Testing a bound from the variance for a sextic single well

A particle on the line has H = −d²/dx² + V with V = x⁶/2 + 2x⁴ − x³/20 (ħ²/2m = 1). E₀ is its lowest energy. The state ψ = φ = e^(−5x²/4) has mean energy η and variance σ². Let C = η − σ²/5, which is Temple's formula with the gap above φ in the harmonic problem whose lowest state is φ. Prove or refute the claim E₀ ≥ C.

Bounds are rounded outwards (lower ones down, upper ones up), energy variances are rounded up, and in the proof C is rounded towards E₀. Percentages come from the rounded numbers as printed.

For ψ = φ = e^(−5x²/4), (H − 2)ψ = (x⁶/2 + 2x⁴ − x³/20 − 25x²/4 + 1/2)φ. Averaging over the normalized φ², x is Gaussian with mean 0 and variance 1/5, so ⟨x²⟩ = 1/5, ⟨x³⟩ = 0, ⟨x⁴⟩ = 3/25, ⟨x⁵⟩ = 0, ⟨x⁶⟩ = 3/25, ⟨x⁷⟩ = 0, ⟨x⁸⟩ = 21/125, ⟨x⁹⟩ = 0, ⟨x¹⁰⟩ = 189/625 and ⟨x¹²⟩ = 2079/3125. Then
  (ψ, (H − 2)ψ) = ⟨x⁶/2 + 2x⁴ − x³/20 − 25x²/4 + 1/2⟩ = 3/50 + 6/25 − 5/4 + 1/2 = −9/20
  ‖(H − 2)ψ‖² = ⟨x¹²/4 + 2x¹⁰ − x⁹/20 − 9x⁸/4 − x⁷/5 − 9799x⁶/400 + 5x⁵/8 + 657x⁴/16 − x³/20 − 25x²/4 + 1/4⟩ = 2079/12500 + 378/625 − 189/500 − 29397/10000 + 1971/400 − 5/4 + 1/4 = 34523/25000
so η = 2 − 9/20 = 31/20 and σ² = 34523/25000 − (9/20)² < 1.18. Exactly, σ² = 58921/50000, so C = 31/20 − (58921/50000)/5 < 1.315. Temple's inequality would need a proof that the rest of the spectrum lies above 31/20 + 5 = 131/20.

For real W(x), integrating ‖ψ′ + Wψ‖² by parts gives H = A†A + U, with A = d/dx + W and U = V + W′ − W². As A†A ≥ 0, E₀ ≥ inf U, and a number lies under U if the difference can be written with no negative term. With W = bx³ + ax, U = (1/2 − b²)x⁶ + (2 − 2ab)x⁴ − x³/20 + (3b − a²)x² + a, and inf U is largest near a = 1.43 and b = 0.696. For W = 7x³/10 + 57x/40,
  W′ = 21x²/10 + 57/40 and W² = 49x⁶/100 + 399x⁴/200 + 3249x²/1600
  U = x⁶/100 + x⁴/200 − x³/20 + 111x²/1600 + 57/40
  U − 57/40 = x⁶/100 + x⁴/200 − x³/20 + 111x²/1600 = x²(x − 1)²[(1/100)(x + 1)² + 1/40] + 11x²/320 ≥ 0
so E₀ ≥ 57/40 = 1.425. That exceeds C, so the claim is true here.

Upper bound. The mean energy of any trial state is at least E₀. Take ψ = φ = e^(−x²), so that ψ′/φ = −2x. Averaging over the normalized φ², x is Gaussian with mean 0 and variance 1/4, so ⟨x²⟩ = 1/4, ⟨x³⟩ = 0, ⟨x⁴⟩ = 3/16 and ⟨x⁶⟩ = 15/64. Then
  kinetic = ⟨4x²⟩ = 1
  potential = ⟨x⁶/2 + 2x⁴ − x³/20⟩ = 15/128 + 3/8 = 63/128
and E₀ ≤ 1 + 63/128 = 191/128 < 1.493.

So 1.425 ≤ E₀ ≤ 1.493, a gap of 4.7% of the zero-point energy. Numerically (uncertified) E₀ ≈ 1.4458. On the same scale the lower bound misses it by 1.4%, and the upper by 3.3%. C ≈ 1.3143 lies below the numerical E₀ by 9.1% of that scale. The next level is near 5.26, against η ≈ 1.55.